Boundary terms in a cluster bound for the t–J model on the Lieb lattice at n = 1/2

Spin-½ electrons move on an infinite two-dimensional lattice with sites A, B and C in each cell, and the operators c are projected so that no site is doubly occupied. Each cell's bonds, with the far end's cell offset in brackets, are A–B, A–C, B–A(1,0), C–A(0,1). Coordination numbers are 4 for A, and 2 for B and C.

  H = Σ_bonds [−t T_ij + J(S_i·S_j − (1/4) n_i n_j)],

with T_ij = Σ_σ (c†_iσ c_jσ + h.c.), n_i = n_i↑ + n_i↓ and S_i the spin at i. Here t = 1 and J = 0.3. There are n = 1/2 electrons per site, or 3/2 per cell, and e is the ground-state energy per site.

Take the cluster A01 B01 C10 A11 C11, with sites numbered 1 to 5 in that order. Sites are named by position, so B10 is site B of cell (1,0). Which equalities between the means of equivalent operators raise its lower bound on e most, starting from equal weights?

Bounds are rounded outwards (lower ones down, upper ones up). Gaps and percentages come from the printed numbers.

Averaging a ground state over the lattice's symmetries keeps its energy and gives equivalent terms equal means. The equivalent sites are B ~ C. So if a cluster operator h has the same total coefficient, for each type of term, as one cell of H − μ Σ n_i, then 3e − 1.5μ = ⟨h⟩, which is at least the lowest level λ of h over all sectors of particle number and Sᶻ. Each bound has its own best μ, and a cluster's means refer to a mixture of the lowest states of h with the right density. The cluster has the bonds 12 24 34 45. Equal weights give
  h = −(T_12 + T_24 + T_34 + T_45) + 0.3(S_1·S_2 + S_2·S_4 + S_3·S_4 + S_4·S_5) − 0.075(n_1 n_2 + n_2 n_4 + n_3 n_4 + n_4 n_5) − μ[0.5(n_1 + n_4) + (2/3)(n_2 + n_3 + n_5)],
and e ≥ −0.9307 at μ ≈ −0.13. The largest sector has 30 states. Some of the means that should agree are (uncertified)
  T_12 0.858, T_24 0.449, T_34 0.667;
  S_1·S_2 −0.021, S_2·S_4 −0.100, S_3·S_4 −0.111;
  n_1 n_2 0.071, n_2 n_4 0.237, n_3 n_4 0.162;
  n_1 0.495, n_4 0.539;
  n_2 0.512, n_3 0.481.

Upper bounds come from trial states. Uncorrelated sites, filled at random, have energy −0.025. A Fermi sea with one fixed spin direction on each site (a net spin of 0.25 per site) gives e ≤ −0.6387. Separate strips holding 15/16 of the bonds, in matrix-product states of bond dimension 120, give e ≤ −0.6902. A gap is the distance from a lower bound to −0.6902, relative to the energy −0.025 + 0.6902 = 0.6652 gained over the uncorrelated sites.

If operators F and G are equivalent in the lattice, a multiple of F − G may be added to h, and the best one forces ⟨F⟩ = ⟨G⟩. Below, operators are averaged over the permutations generated by (3 5). We write S_ij = ½ c†_i σ c_j + h.c. (σ being the Pauli matrices). For the five types of operator whose means disagree most, among simple ones on up to three orbitals, imposing just the most violated relation gives
  T_12 − T_24, with mean 0.409: e ≥ −0.9015;
  n_4 T_12 − n_1 T_24, with mean 0.233: e ≥ −0.9131;
  n_2 n_4 − n_1 n_2, with mean 0.166: e ≥ −0.9134;
  n_2 T_34 − n_3 T_24, with mean 0.126: e ≥ −0.9188;
  S_1·S_24 − S_4·S_12, with mean 0.098: e ≥ −0.9206.
Each step below makes such trials and keeps the best, reoptimizing all coefficients. An arrow is a translation, and ~ another symmetry.
step | F | G | their sites | ⟨F⟩, ⟨G⟩ before | both after | lower bound | its rise as a share of the starting gap
1 | T_12 | T_24 | A01 B01 ~ B01 A11 | 0.858, 0.449 | 0.641 | −0.9015 | 12%
2 | n_3 S_2·S_4 | n_2 S_3·S_4 | C10 B01 A11 ~ B01 C10 A11 | −0.002, −0.023 | −0.012 | −0.8943 | 3.0%
3 | S_1·S_24 | S_4·S_12 | A01 B01 A11 ~ A11 A01 B01 | −0.114, −0.166 | −0.172 | −0.8917 | 1.1%
4 | n_1 T_24 | n_4 T_12 | A01 B01 A11 ~ A11 A01 B01 | 0.367, 0.337 | 0.339 | −0.8910 | 0.3%
5 | T_12 | T_34 | A01 B01 ~ C10 A11 | 0.639, 0.614 | 0.625 | −0.8905 | 0.2%
6 | n_2 T_34 | n_3 T_24 | B01 C10 A11 ~ C10 B01 A11 | 0.324, 0.301 | 0.306 | −0.8900 | 0.2%
7 | n_3 n_4 | n_1 n_2 | C10 A11 ~ A01 B01 | 0.179, 0.163 | 0.175 | −0.8890 | 0.4%
8 | n_3 n_4 | n_2 n_4 | C10 A11 ~ B01 A11 | 0.175, 0.171 | 0.174 | −0.8886 | 0.2%
9 | S_3·S_24 | S_2·S_34 | C10 B01 A11 ~ B01 C10 A11 | −0.156, −0.165 | −0.160 | −0.8879 | 0.3%
10 | S_2·S_4 | S_1·S_2 | B01 A11 ~ A01 B01 | −0.090, −0.103 | −0.091 | −0.8873 | 0.2%
11 | n_2 | n_3 | B01 ~ C10 | 0.493, 0.489 | 0.490 | −0.8872 | 0.04%

At step 2 the largest mismatch, 0.073 between S_1·S_2 and S_3·S_4, would have gained 0.0035, against 0.0072 for the one kept. Steps 2, 3, 4, 6 and 9 bring in operators that h did not contain. Rounded to three decimals, the final certificate, at μ = −0.1, adds to h
  0.431(T_12 − T_24) + 2(n_3 S_2·S_4 − n_2 S_3·S_4) + 0.654(S_1·S_24 − S_4·S_12) + 0.518(n_1 T_24 − n_4 T_12) − 0.028(T_12 − T_34) + 0.662(n_2 T_34 − n_3 T_24) + 0.497(n_3 n_4 − n_1 n_2) + 0.958(n_3 n_4 − n_2 n_4) + 0.601(S_3·S_24 − S_2·S_34) + 0.278(S_2·S_4 − S_1·S_2) + 0.293(n_2 − n_3).
With 0, 1, 2, … electrons the lowest levels are about 0.00, −1.95, −2.511, −2.511, −2.42, −2.02. The proved minimum gives e ≥ [−2.5115 − 0.1 × 1.5]/3 ≥ −0.8872.

Optimizing the weights of H's terms imposes 8 relations and gives −0.8916. Whole families add to that:
family | more relations | lower bound | share of that gap closed
+ S_k·S_ij | 2 | −0.8878 | 1.9%
+ n_k S_i·S_j | 2 | −0.8889 | 1.3%
+ n_k T_ij | 2 | −0.8914 | 0.1%
+ the families on up to three orbitals together | 6 | −0.8867 | 2.4%
The single families' largest mismatches at the optimized weights are S_3·S_24 −0.152 against S_2·S_34 −0.162; n_3 S_2·S_4 −0.008 against n_2 S_3·S_4 −0.015; n_4 T_12 0.324 against n_1 T_24 0.322.
The last row took 0.1 s from a warm start, and the eleven chosen relations reach 99% of its gain over their starting point.

The gap 0.1965 of the best bound splits among the terms of H by the difference of their uncertified means:
term | coefficient per site | mean in the bound | in the best trial state | part of the gap
T_ij | −4/3 | 0.624 | 0.490 | 0.179
S_i·S_j | 0.4 | −0.093 | −0.041 | 0.021
n_i n_j | −0.1 | 0.174 | 0.202 | −0.003

Result: −0.8867 ≤ e ≤ −0.6902, a gap of 30%. The lower bound comes from adding the families on up to three orbitals together, by a separate certificate that is not shown. The best mean-field energy found, −0.6387, is too high by 0.0515 to 0.2480.